7 + 3 unequal charges on the sphere S² with the logarithmic repulsion −ln r

10 classical particles lie on the unit sphere in ℝ³: 7 of kind A with charge q = 1 and 3 of kind B with charge q = 10. A pair at chord distance r has the energy qq′ times −ln r. Enclose the lowest total energy E₀.

Bounds are rounded outwards (lower ones down, upper ones up). Unless stated otherwise, gaps come from the printed bounds, and shares of the gap are rounded so that they add up.

With t = x·y = 1 − r²/2, two unit charges have f(t) = −½ ln(2 − 2t). The zonal polynomials of S² are P₁ = t, P₂ = (3t² − 1)/2, P₃ = (5t³ − 3t)/2, P₄ = (35t⁴ − 30t² + 3)/8, … By the addition theorem, Σ_ij z_i z_j P_k(t_ij) ≥ 0 for any weights z.

First take z = q. Then any h = Σ c_k P_k ≤ f with c₁, c₂, … ≥ 0 gives E₀ ≥ [1369c₀ − 307h(1)]/2, as Σq = 37 and Σq² = 307. That is the Delsarte–Yudin problem for M = 1369/307 ≈ 4.459 equal particles. If their low multipoles vanished, a particle's partners would have Σ t^j = M⟨t^j⟩ − 1, with the uniform average ⟨t^j⟩, that is −1, 0.4864, −1, … The best h of degree m touches f at the nodes t of their Gauss or Radau rule, with weights w, and proves 153.5 Σ w f. The table uses the unrounded t and w.
m | t (w) | f(t) | lower bound
1 | −0.289 (3.46) | −0.4735 | −251.5
2 | −1 (0.35), −0.209 (3.11) | −0.6931, −0.4414 | −248.0

A single h touches f at the same t for all pairs, whatever their charges. Instead give pairs of the kinds a and b their own h_ab = c_ab + Σ G_k[a, b] P_k ≤ f. If the matrices G_k are positive semidefinite, each multipole term T_k = ½ Σ_ij q_i q_j G_k[a_i, a_j] P_k(t_ij) is nonnegative, and E is a constant plus Σ_pairs qq′(f − h_ab) + Σ T_k. A certificate of degree 4, checked in interval arithmetic, is
h_AA = −0.23306 + 0.6749 P₁ + 0.3252 P₂ + 0.1835 P₃ + 0.0731 P₄
h_AB = −0.28455 + 0.5155 P₁ + 0.1145 P₂ + 0.0039 P₃ − 0.0142 P₄
h_BB = −0.34669 + 0.3938 P₁ + 0.0404 P₂ + 0.0001 P₃ + 0.0028 P₄
The G_k pass an exact positivity test, with determinants 3.5×10⁻⁵, 2.8×10⁻⁵, 3.1×10⁻⁶, 3.0×10⁻⁶. The constant is qq′c_ab for each pair, less ½q² Σ_k G_k[a, a] for each particle:
E₀ ≥ 21 × (−0.23306) + 210 × (−0.28455) + 300 × (−0.34669) − 3.5 × 1.2567 − 150 × 0.4371 = −238.62021.

Semidefinite programs give the best certificates. The middle columns are the dual optimum's nearest shell with at least 0.05 partners, as t (partners), and are uncertified.
degree | A around A | A around B | B around B | lower bound | seconds
1 | 0.181 (6) | −0.093 (7) | −0.457 (2) | −247.68 | 0.08
2 | 0.608 (3.11) | 0.079 (6.49) | −0.5 (2) | −240.57 | 0.1
4 | 0.759 (3.75) | 0.094 (5.3) | −0.455 (2) | −238.601 | 0.2
5 | 0.801 (2.51) | 0.166 (5.04) | −0.492 (2) | −238.171 | 0.2
9 | 0.82 (2.32) | 0.181 (4.51) | −0.479 (2) | −237.9981 | 0.3
16 | 0.82 (2.32) | 0.181 (4.51) | −0.479 (2) | −237.9981 | 0.7

The best of 800 numerical descents (point group C3v) has its nearest pairs in these ranges (up to four in a row).
pairs | t (partners) | energy of all such pairs
A around A | 0.86 to 0.8 (1.71), 0.6 (0.86), −0.61 (0.86), −0.89 to −0.93 (2.57) | −4.14083
A around B | 0.23 to 0.21 (4), −0.03 (1), −0.33 (1), −0.54 (1) | −69.15166
B around B | −0.5 (2) | −164.61359
So −237.9981 ≤ E₀ ≤ −237.9060. Relative to the correlation energy (the 135.3 saved over random positions), the gap is 7.5% with a single h of degree 2, and with matrices 7.2% at degree 1, 2.0% at 2, 0.51% at 4, 0.20% at 5, 0.068% at 9 and 0.068% at 16.

From unrounded values, the last gap comes from f − h on AB pairs (39%), T₆ (18%), f − h on AA pairs (17%), T₇ (12%) and other terms, each no larger (14% in all). In the degree-16 certificate, the top eigenvectors of G₁, G₂, …, times the charges, weight a B 7.48, 3.53, 0.14, −1.78, −1.19, 0.07, 1.74 times as much as an A, against the charge ratio 10.